Bound states of a waveguide link with two leads

· · · A B C ·
· · D E F G H
· · I J K · L
M N O · · · ·
· P · · · · ·
Q R → · · · ·
↓ · · · · · ·

The lettered columns are 3, 2, 2, 1, 3, 1 and 1 wide, and the rows, from the top, 1, 3, 1, 1, 3 and 3 high. Each arrow continues its row or column to infinity. With hard walls, bound the eigenvalues λₙ of −∇² below the continuum.

Bounds are rounded outwards (lower ones down, upper ones up). Gaps and binding energies come from the printed numbers.

The leads are 3 wide, so the continuum's edge is π²/9 = 1.096623. Hersch's method gives each shared border its own number p, and adds p∫ψ² over that border to the energy on one side and −p∫ψ² on the other, which changes nothing in total. Each piece then separates into intervals with these Robin coefficients at their ends (∞ at walls), and λ₁ is at least the lowest piece's level. The table gives each interval's two coefficients and its ground state, with rounded constants and coordinates measured within the piece, and adds up the exact levels, each rounded down.

piece | x ends: ground state | y ends: ground state | level ≥
A | (∞, −0.32): sin(1.34x) | (−1.36, ∞): sinh(1.08(1−y)) | 1.783 − 1.161 = 0.622
B | (0.32, 0.48): cos(0.467x − 0.60) | (−0.87, ∞): sin(0.616(1−y)) | 0.217 + 0.380 = 0.597
C | (−0.48, ∞): sin(1.19(1−x)) | (−1.25, ∞): sinh(0.888(1−y)) | 1.407 − 0.789 = 0.618
D | (∞, −0.47): sin(0.211x) | (0.6, ∞): sin(0.749(3−y)) | 0.044 + 0.560 = 0.604
E | (0.47, −0.18): cos(0.433x − 0.83) | (0.69, 1.36): sin(0.648(3−y) + 0.44) | 0.187 + 0.419 = 0.606
F | (0.18, 0.58): cos(0.438x − 0.39) | (0.93, 0.87): cos(0.637y − 0.97) | 0.191 + 0.405 = 0.596
G | (−0.58, 1.09): sinh(0.323(1−x) + 0.31) | (∞, 1.25): sin(0.848y) | −0.105 + 0.719 = 0.614
H | (−1.09, ∞): sinh(0.524(1−x)) | (3.05, ∞): sin(0.947(3−y)) | −0.275 + 0.896 = 0.621
I | (∞, 0.05): sin(0.816x) | (1.32, −0.6): sinh(0.241y + 0.18) | 0.665 − 0.059 = 0.606
J | (−0.05, −0.21): cosh(0.522x − 0.096) | (∞, −0.69): sin(0.935y) | −0.273 + 0.874 = 0.601
K | (0.21, ∞): sin(0.631(3−x)) | (∞, −0.93): sin(0.455y) | 0.397 + 0.207 = 0.604
L | (∞, ∞): sin(πx) | (∞, −3.05): sinh(3.04y) | 9.869 − 9.218 = 0.651
M | (∞, −3.04): sinh(3.04x) | (∞, ∞): sin(πy) | −9.242 + 9.869 = 0.627
N | (3.04, −1.99): sinh(1.99x + 0.78) | (1.36, ∞): sin(2.14(1−y)) | −3.959 + 4.568 = 0.609
O | (1.99, ∞): sin(1.28(2−x)) | (∞, −1.32): sinh(1.01y) | 1.649 − 1.024 = 0.625
P | (∞, ∞): sin(πx/2) | (0.12, −1.36): cosh(1.36y + 0.088) | 2.467 − 1.852 = 0.615
Q | (∞, −0.32): sin(0.115x) | (0.7, ∞): sin(0.770(3−y)) | 0.013 + 0.592 = 0.605
R | (0.32, 0.7): cos(0.644x − 0.46) | (∞, −0.12): sin(0.434y) | 0.414 + 0.188 = 0.602

The leads at Q and R, with p = −0.7, have π²/9 − 0.7² ≥ 0.606. So λ₁ ≥ 0.596.

Cutting off a lead 1.5 widths down with a Robin wall of coefficient κ leaves a tail that costs at least its threshold minus κ². So λₙ is at least the smaller of that and the cut region's n-th level, which finite elements bound by Lehmann–Goerisch. The same functions, with tails that decay at the rate κ, give upper bounds. Binding is the edge minus the upper bound.

n | κ | lower | upper | binding/edge | gap/binding
1 | 0.6822 | 0.631113 | 0.631118 | 42.4% | 0.0011%
2 | 0.3664 | 0.962303 | 0.962331 | 12.2% | 0.021%

Neumann cuts at the arrows' tails leave level 3 at or above 1.188, so exactly two levels lie below the edge. The maps give the trial probabilities in percent (uncertified), with the sign of ψ, or ± where both signs matter.

n = 1, with under 1% in the leads:
 ·  ·  · <1  3 <1  ·
 ·  ·  8 17 62  4  1
 ·  ·  1  1  3  · <1
<1 <1 <1  ·  ·  ·  ·
 · <1  ·  ·  ·  ·  ·
<1 <1  ·  ·  ·  ·  ·

n = 2, with 28% in the leads:
  ·   ·   ·  <1  <1  <1   ·
  ·   ·  <1  <1  <1  <1  <1
  ·   ·  <1  <1  <1   ·  <1
 <1  <1  <1   ·   ·   ·   ·
  ·  +1   ·   ·   ·   ·   ·
+40 +31   ·   ·   ·   ·   ·